BC₄²⁸⁺ as a bow tie: a two-sided bound from Temple's inequality, with the next level bounded by Sturmians

An electron moves around these fixed nuclei, with positions (x, y, z) in bohr:
  1: charge 5 at (0, 0, 0)
  2: charge 6 at (0.139, 0.064, 0)
  3: charge 6 at (0.139, −0.064, 0)
  4: charge 6 at (−0.139, 0.064, 0)
  5: charge 6 at (−0.139, −0.064, 0)
E is the ground-state energy. In atomic units, without the constant repulsion between the nuclei, H = −∇²/2 + V, where V is the sum over the nuclei of −(charge)/(distance from the nucleus). Write Δ for ∇².
A variational calculation with many Gaussians gives E ≈ −148.25 (computed). It guides the search, but the proof does not rely on it. The task is to bound E from both sides, without a basis set. Proved bounds are rounded outwards at each step, and the window comes from the printed bounds.

Let E₁ be the next level among states that are even in x, y and z, as the lowest one is. On these states (H − E)(H − E₁) ≥ 0, as no level lies between. For a trial state with mean ⟨H⟩ < E₁ and variance σ² = ⟨H²⟩ − ⟨H⟩², that gives
  ⟨H⟩ − σ²/(E₁ − ⟨H⟩) ≤ E ≤ ⟨H⟩ (Temple's inequality).
E₁ may be replaced by a proved lower bound that is still above ⟨H⟩, but not by a variational estimate, which is too high. So first bound E₁ from below.

Let T = (k² − ∇²)/2. By the Birman–Schwinger principle, H has as many levels below −k²/2 as −kT⁻¹V has eigenvalues above k. For one nucleus of charge Z, that operator's eigenvalues are Z/n, and its eigenfunctions are the Sturmians of shell n, which are hydrogen-like orbitals that all have the exponent k. Keep the shells n ≤ N on each nucleus, and raise its other eigenvalues to Z/(N + 1). In the inner product ⟨f|T|g⟩, that gives
  −kT⁻¹V ≤ C + F,
where the number C is the sum of Z/(N + 1) over the nuclei, and F is the sum of Z(1/n − 1/(N + 1)) times the projection on each shell that is kept. F has finite rank, so its eigenvalues are those of a small matrix of the Sturmians' overlaps. These are polynomials times exponentials, such as (1 + kR) exp(−kR) for two 1s Sturmians a distance R apart. If C plus F's second largest eigenvalue on these states is at most k, then E₁ ≥ −k²/2. Each step tries one more shell on each group of nuclei, up to N = 3, and keeps the best if it gains enough. Here are the smallest such k, rounded up, as shells are added, where N is listed for the groups of nuclei {1} and {2, 3, 4, 5}:
  N | size of the matrix | C | k | F's two largest eigenvalues | −k²/2, rounded down
  1, 1 | 2 | 14.500 | 16.1 | 5.388, 1.597 | −129.7
  2, 1 | 3 | 13.667 | 15.9 | 6.075, 2.199 | −126.5
  1, 2 | 5 | 10.500 | 13.1 | 9.269, 2.583 | −85.9 (kept)
  2, 2 | 6 | 9.667 | 12.5 | 10.367, 2.798 | −78.2
  1, 3 | 11 | 8.500 | 12 | 11.738, 3.419 | −72.0 (kept)
  2, 3 | 12 | 7.667 | 11.4 | 12.906, 3.710 | −65.0 (kept)
One more step, not shown, raises the bound by less than 5% of its distance from the computed E, so it is not kept. At k = 11.4, the condition was verified in interval arithmetic, which proves E₁ ≥ −65.

Terms that are alike share a coefficient, and are written as sums:
  Σ is over all the nuclei
  Σ_A is over nucleus 1
  Σ_B is over nuclei 2, 3, 4 and 5
  Σ_K is over the pairs (1, 2), (1, 3), (1, 4) and (1, 5), 0.15 apart
  Σ_L is over the pairs (2, 3) and (4, 5), 0.13 apart
  Σ_T is over the triples (1, 2, 3) and (1, 4, 5)
Inside a sum, a, b and d are the electron's distances from the first, second and third nucleus. So |∇a| = 1 and Δa = 2/a, and c = ∇a·∇b is the cosine of the angle between the directions to the two nuclei. Also r² = x² + y² + z².

Now take ψ = P, with P a combination of Slater-like functions, so that Hψ = VP − ΔP/2. The variance is the mean square of Hψ/ψ − ⟨H⟩, the deviation of the local energy. The tables of regions show where that is large, but do not steer the search. Each round scans a fixed list of functions, with exponents and constants sized from the variational calculation, skipping any that are nearly combinations of those in use. Of the candidates that do not raise ⟨H⟩ too far, it keeps the one that gives the least σ². The others shown are sampled afterwards, favouring a low σ² or ⟨H⟩ but leaving out near-ties with the one kept. These rounds are only computed, and the last state is then treated rigorously.

Using the computed E, draw an exponent at random near 0.9√(−2E), and round it. Start with equal orbitals on all the nuclei, P = Σ(exp(−16a)).
Then ⟨H⟩ ≈ −140 and σ² ≈ 7700. Temple's correction is about 7700/75 ≈ 100.

Round 1. The variance comes from these regions:
  region | probability | share of σ² | mean deviation there
  within 0.05 of nucleus 1 | 5% | 17% | 70
  within 0.05 of nucleus 2, 3, 4 or 5 | 14% | 72% | 110
  in between | 78% | 11% | −24
  over 0.2 from every nucleus | 3% | under 0.5% | −21
Some of the candidates have these Laplacians:
  f = Σ_K(exp(−16b)/(0.1 + a)), Δf = Σ_K((−32/(b(0.1 + a)) + 256/(0.1 + a) − 2/(a(0.1 + a)²) + 32c/(0.1 + a)² + 2/(0.1 + a)³) exp(−16b)).
  f = exp(−16√(0.02 + r²)), Δf = (256r²/(0.02 + r²) + 16r²/((0.02 + r²)√(0.02 + r²)) − 48/√(0.02 + r²)) exp(−16√(0.02 + r²)).
  f = Σ_B(a² exp(−16a)), Δf = Σ_B((6 − 96a + 256a²) exp(−16a)).
  f = exp(−16√(0.05 + r²)), Δf = (256r²/(0.05 + r²) + 16r²/((0.05 + r²)√(0.05 + r²)) − 48/√(0.05 + r²)) exp(−16√(0.05 + r²)).
With the coefficients that minimize σ² for each of the 83 candidates, the results include:
  function | its coefficient | ⟨H⟩ | σ²
  Σ_K(exp(−16b)/(0.1 + a)) | −0.12 | −141.13 | 6880
  Σ_T((a + b + d) exp(−5.4a − 5.4b − 5.4d)) | 19 | −145.85 | 372
  exp(−16√(0.02 + r²)) | 22 | −147.01 | 356
  Σ_B(a² exp(−16a)) | 85 | −135.71 | 1480
  exp(−16√(0.05 + r²)) | 66 | −146.77 | 315
Keep exp(−16√(0.05 + r²)). Rounded, P = Σ(exp(−16a)) + 70 exp(−16√(0.05 + r²)).
Then ⟨H⟩ ≈ −146.7 and σ² ≈ 320. Temple's correction is about 320/82 ≈ 3.9.

Round 2. The variance comes from these regions:
  region | probability | share of σ² | mean deviation there
  within 0.05 of nucleus 1 | 4% | 7% | −20
  within 0.05 of nucleus 2, 3, 4 or 5 | 7% | 23% | −15
  in between | 82% | 63% | 1
  over 0.2 from every nucleus | 7% | 7% | 17
Some of the candidates have these Laplacians:
  f = r² exp(−16√(0.02 + r²)), Δf = (6 + 256r⁴/(0.02 + r²) + 16r⁴/((0.02 + r²)√(0.02 + r²)) − 112r²/√(0.02 + r²)) exp(−16√(0.02 + r²)).
  f = Σ_K(exp(−8a − 8b)), Δf = Σ_K((−16/a − 16/b + 128 + 128c) exp(−8a − 8b)).
  f = Σ_K((b² − a²) exp(−40b)), Δf = Σ_K((80a²/b − 240b − 1600a² + 160ac + 1600b²) exp(−40b)).
  f = Σ_K((b² − a²) exp(−30b)), Δf = Σ_K((60a²/b − 180b − 900a² + 120ac + 900b²) exp(−30b)).
  f = Σ_L(exp(−8a − 8b)), Δf = Σ_L((−16/a − 16/b + 128 + 128c) exp(−8a − 8b)).
With the coefficients that minimize σ² for each of the 82 candidates, the results include:
  function | its coefficient | ⟨H⟩ | σ²
  r² exp(−16√(0.02 + r²)) | −110 | −147.22 | 282
  Σ_K(exp(−8a − 8b)) | 1.9 | −147.39 | 166
  Σ_T(exp(−5.4a − 5.4b − 5.4d)) | 8.1 | −148.17 | 24.2
  Σ_K((b² − a²) exp(−40b)) | 7.7 | −147.42 | 177
  Σ_K((b² − a²) exp(−30b)) | 10 | −147.49 | 159
  Σ_L(exp(−8a − 8b)) | 1.7 | −147.26 | 238
Keep Σ_T(exp(−5.4a − 5.4b − 5.4d)). Rounded, P = Σ(exp(−16a)) + 65 exp(−16√(0.05 + r²)) + 8 Σ_T(exp(−5.4a − 5.4b − 5.4d)).
Then ⟨H⟩ ≈ −148.16 and σ² ≈ 24. Temple's correction is about 24/83 ≈ 0.29.

Round 3. The variance comes from these regions:
  region | probability | share of σ² | mean deviation there
  within 0.05 of nucleus 1 | 5% | 6% | −3
  within 0.05 of nucleus 2, 3, 4 or 5 | 8% | 22% | −2
  in between | 82% | 60% | −0.1
  over 0.2 from every nucleus | 5% | 12% | 7
Some of the candidates have these Laplacians:
  f = Σ_K((a² − b²) exp(−40a)), Δf = Σ_K((−240a + 80b²/a + 1600a² − 1600b² + 160bc) exp(−40a)).
  f = Σ_K(exp(−15a − 15b)), Δf = Σ_K((−30/a − 30/b + 450 + 450c) exp(−15a − 15b)).
  f = Σ_A(exp(−16a)/(0.1 + a)), Δf = Σ_A((−32/(a(0.1 + a)) + 256/(0.1 + a) − 2/(a(0.1 + a)²) + 32/(0.1 + a)² + 2/(0.1 + a)³) exp(−16a)).
  f = z² exp(−16√(0.05 + r²))/(0.05 + r²), Δf = (2/(0.05 + r²) − 112z²/((0.05 + r²)√(0.05 + r²)) − 14z²/(0.05 + r²)² + 256r²z²/(0.05 + r²)² + 80r²z²/((0.05 + r²)²√(0.05 + r²)) + 8r²z²/(0.05 + r²)³) exp(−16√(0.05 + r²)).
  f = Σ_B(exp(−40a)), Δf = Σ_B((1600 − 80/a) exp(−40a)).
With the coefficients that minimize σ² for each of the 81 candidates, the results include:
  function | its coefficient | ⟨H⟩ | σ²
  Σ_K((a² − b²) exp(−40a)) | no gain (meaning under about 1%)
  Σ_K(exp(−15a − 15b)) | −0.36 | −148.18 | 23.2
  Σ_A(exp(−16a)/(0.1 + a)) | no gain
  z² exp(−16√(0.05 + r²))/(0.05 + r²) | −32 | −148.21 | 15.1
  Σ_B(exp(−40a)) | −0.089 | −148.18 | 18.4
Keep z² exp(−16√(0.05 + r²))/(0.05 + r²). Rounded, P = Σ(exp(−16a)) + 70 exp(−16√(0.05 + r²)) + 7 Σ_T(exp(−5.4a − 5.4b − 5.4d)) − 30z² exp(−16√(0.05 + r²))/(0.05 + r²).
Then ⟨H⟩ ≈ −148.21 and σ² ≈ 15. Temple's correction is about 15/83 ≈ 0.18.

Round 4. The variance comes from these regions:
  region | probability | share of σ² | mean deviation there
  within 0.05 of nucleus 1 | 5% | 6% | −2.6
  within 0.05 of nucleus 2, 3, 4 or 5 | 8% | 29% | −3
  in between | 82% | 57% | 0.3
  over 0.2 from every nucleus | 5% | 8% | 4
Some of the candidates have these Laplacians:
  f = Σ_L((a² − b²) exp(−30a) + (b² − a²) exp(−30b)), Δf = Σ_L((−180a + 60b²/a + 900a² − 900b² + 120bc) exp(−30a) + (60a²/b − 180b − 900a² + 120ac + 900b²) exp(−30b)).
  f = Σ_L(exp(−8a − 8b)/(a + b)), Δf = Σ_L((−16/(a(a + b)) − 16/(b(a + b)) + 128(1 + c)/(a + b) − 2/(a(a + b)²) − 2/(b(a + b)²) + 32(1 + c)/(a + b)² + 4(1 + c)/(a + b)³) exp(−8a − 8b)).
  f = Σ_L(ab exp(−15a − 15b)), Δf = Σ_L((2a/b + 2b/a − 30a(2 + c) − 30b(2 + c) + 2c + 450ab(1 + c)) exp(−15a − 15b)).
With the coefficients that minimize σ² for each of the 80 candidates, the results include:
  function | its coefficient | ⟨H⟩ | σ²
  Σ_L((a² − b²) exp(−30a) + (b² − a²) exp(−30b)) | 3.0 | −148.212 | 14.2
  Σ_L(exp(−8a − 8b)/(a + b)) | −0.034 | −148.217 | 12.2
  Σ_L(ab exp(−15a − 15b)) | 130 | −148.232 | 7.99
  Σ_B(exp(−40a)) | −0.083 | −148.221 | 9.65
Keep Σ_L(ab exp(−15a − 15b)). Rounded, P = Σ(exp(−16a)) + 57 exp(−16√(0.05 + r²)) + 5 Σ_T(exp(−5.4a − 5.4b − 5.4d)) − 24z² exp(−16√(0.05 + r²))/(0.05 + r²) + 130 Σ_L(ab exp(−15a − 15b)).
Then ⟨H⟩ ≈ −148.229 and σ² ≈ 8.1. Temple's correction is about 8.1/83 ≈ 0.098.

Round 5. The variance comes from these regions:
  region | probability | share of σ² | mean deviation there
  within 0.05 of nucleus 1 | 5% | 19% | −2
  within 0.05 of nucleus 2, 3, 4 or 5 | 8% | 23% | −2.7
  in between | 82% | 47% | 0.2
  over 0.2 from every nucleus | 5% | 11% | 2.8
Some of the candidates have these Laplacians:
  f = Σ_B(a² exp(−30a)), Δf = Σ_B((6 − 180a + 900a²) exp(−30a)).
  f = Σ_K((a + b) exp(−8a − 8b)), Δf = Σ_K((2/a + 2/b − 64 − 16a/b − 16b/a + 128a + 128b − 32c + 128ac + 128bc) exp(−8a − 8b)).
  f = z² exp(−16√(0.02 + r²))/(0.02 + r²), Δf = (2/(0.02 + r²) − 112z²/((0.02 + r²)√(0.02 + r²)) − 14z²/(0.02 + r²)² + 256r²z²/(0.02 + r²)² + 80r²z²/((0.02 + r²)²√(0.02 + r²)) + 8r²z²/(0.02 + r²)³) exp(−16√(0.02 + r²)).
  f = Σ_A(a exp(−30a)), Δf = Σ_A((2/a − 120 + 900a) exp(−30a)).
  f = Σ_A(a exp(−40a)), Δf = Σ_A((2/a − 160 + 1600a) exp(−40a)).
  f = y² exp(−16√(0.05 + r²))/(0.05 + r²), Δf = (2/(0.05 + r²) − 112y²/((0.05 + r²)√(0.05 + r²)) − 14y²/(0.05 + r²)² + 256r²y²/(0.05 + r²)² + 80r²y²/((0.05 + r²)²√(0.05 + r²)) + 8r²y²/(0.05 + r²)³) exp(−16√(0.05 + r²)).
With the coefficients that minimize σ² for each of the 79 candidates, the results include:
  function | its coefficient | ⟨H⟩ | σ²
  Σ_B(a² exp(−30a)) | −19 | −148.232 | 7.65
  Σ_K((a + b) exp(−8a − 8b)) | −0.95 | −148.236 | 7.84
  z² exp(−16√(0.02 + r²))/(0.02 + r²) | no gain
  Σ_A(a exp(−30a)) | 2.5 | −148.236 | 6.08
  Σ_A(a exp(−40a)) | 2.4 | −148.234 | 6.40
  y² exp(−16√(0.05 + r²))/(0.05 + r²) | −13 | −148.244 | 6.21
Keep Σ_A(a exp(−30a)). Rounded, P = Σ(exp(−16a)) + 53 exp(−16√(0.05 + r²)) + 5 Σ_T(exp(−5.4a − 5.4b − 5.4d)) − 20z² exp(−16√(0.05 + r²))/(0.05 + r²) + 150 Σ_L(ab exp(−15a − 15b)) + 3 Σ_A(a exp(−30a)).
Then ⟨H⟩ ≈ −148.237 and σ² ≈ 6.2. Temple's correction is about 6.2/83 ≈ 0.075.

Round 6. The variance comes from these regions:
  region | probability | share of σ² | mean deviation there
  within 0.05 of nucleus 1 | 5% | 6% | −0.1
  within 0.05 of nucleus 2, 3, 4 or 5 | 8% | 25% | −1.8
  in between | 82% | 59% | 0.1
  over 0.2 from every nucleus | 5% | 10% | 2.4
Some of the candidates have these Laplacians:
  f = Σ_K(a² exp(−16b)), Δf = Σ_K((6 − 32a²/b + 256a² − 64ac) exp(−16b)).
  f = Σ_K((a + b)² exp(−8a − 8b)), Δf = Σ_K((4(a + b)/a − 16(a + b)²/a + 4(a + b)/b − 16(a + b)²/b + 4(1 + c) − 64(1 + c)(a + b) + 128(1 + c)(a + b)²) exp(−8a − 8b)).
  f = Σ_L(b exp(−16a) + a exp(−16b)), Δf = Σ_L((2/b − 32b/a + 256b − 32c) exp(−16a) + (2/a − 32a/b + 256a − 32c) exp(−16b)).
  f = Σ_K((b − a) exp(−16b)), Δf = Σ_K((−2/a + 2/b − 64 + 32a/b − 256a + 256b + 32c) exp(−16b)).
With the coefficients that minimize σ² for each of the 78 candidates, the results include:
  function | its coefficient | ⟨H⟩ | σ²
  Σ_K(a² exp(−16b)) | −2.6 | −148.240 | 4.21
  r² exp(−16√(0.02 + r²)) | −28 | −148.245 | 5.27
  exp(−16√(0.02 + r²)) | 1.7 | −148.241 | 5.71
  Σ_K((a + b)² exp(−8a − 8b)) | −1.6 | −148.244 | 5.19
  Σ_L(exp(−16b)/(0.3 + a) + exp(−16a)/(0.3 + b)) | no gain
  Σ_L(b exp(−16a) + a exp(−16b)) | no gain
  Σ_K((b − a) exp(−16b)) | 0.41 | −148.238 | 5.45
Keep Σ_K(a² exp(−16b)). Rounded, P = Σ(exp(−16a)) + 48 exp(−16√(0.05 + r²)) + 4 Σ_T(exp(−5.4a − 5.4b − 5.4d)) − 17z² exp(−16√(0.05 + r²))/(0.05 + r²) + 160 Σ_L(ab exp(−15a − 15b)) + 3 Σ_A(a exp(−30a)) − 2.6 Σ_K(a² exp(−16b)).
Then ⟨H⟩ ≈ −148.240 and σ² ≈ 4.3. Temple's correction is about 4.3/83 ≈ 0.052.

Round 7. The variance comes from these regions:
  region | probability | share of σ² | mean deviation there
  within 0.05 of nucleus 1 | 5% | 8% | 1.5
  within 0.05 of nucleus 2, 3, 4 or 5 | 8% | 18% | −1.1
  in between | 82% | 61% | within ±0.05
  over 0.2 from every nucleus | 5% | 13% | 0.7
Some of the candidates have these Laplacians:
  f = Σ_B(a² exp(−40a)), Δf = Σ_B((6 − 240a + 1600a²) exp(−40a)).
  f = x² exp(−16√(0.05 + r²))/(0.05 + r²), Δf = (2/(0.05 + r²) − 112x²/((0.05 + r²)√(0.05 + r²)) − 14x²/(0.05 + r²)² + 256r²x²/(0.05 + r²)² + 80r²x²/((0.05 + r²)²√(0.05 + r²)) + 8r²x²/(0.05 + r²)³) exp(−16√(0.05 + r²)).
  f = Σ_L((a + b) exp(−8a − 8b)), Δf = Σ_L((2/a + 2/b − 64 − 16a/b − 16b/a + 128a + 128b − 32c + 128ac + 128bc) exp(−8a − 8b)).
With the coefficients that minimize σ² for each of the 76 candidates, the results include:
  function | its coefficient | ⟨H⟩ | σ²
  Σ_B(a² exp(−40a)) | no gain
  x² exp(−16√(0.05 + r²))/(0.05 + r²) | 12 | −148.242 | 3.49
  Σ_K((a² − b²) exp(−40a)) | 0.33 | −148.240 | 4.05
  Σ_B(a² exp(−16a)) | no gain
  Σ_L((a + b) exp(−8a − 8b)) | 2.3 | −148.245 | 3.07
Keep Σ_L((a + b) exp(−8a − 8b)). Rounded, P = Σ(exp(−16a)) + 43 exp(−16√(0.05 + r²)) + 3.7 Σ_T(exp(−5.4a − 5.4b − 5.4d)) − 17z² exp(−16√(0.05 + r²))/(0.05 + r²) + 120 Σ_L(ab exp(−15a − 15b)) + 3.3 Σ_A(a exp(−30a)) − 5 Σ_K(a² exp(−16b)) + 2.3 Σ_L((a + b) exp(−8a − 8b)).
Then ⟨H⟩ ≈ −148.245 and σ² ≈ 3.1. Temple's correction is about 3.1/83 ≈ 0.037.
One more round still finds a gain, but only seven rounds were planned, so stop here.

For the last state kept, integration with interval arithmetic on boxes, with separate bounds at the nuclei and far away, gives −148.2480 ≤ ⟨H⟩ ≤ −148.2418 and σ² ≤ 3.13. Temple's correction is at most 3.13/83.2 ≤ 0.0377, which proves −148.2857 ≤ E ≤ −148.2418, a window of 0.044.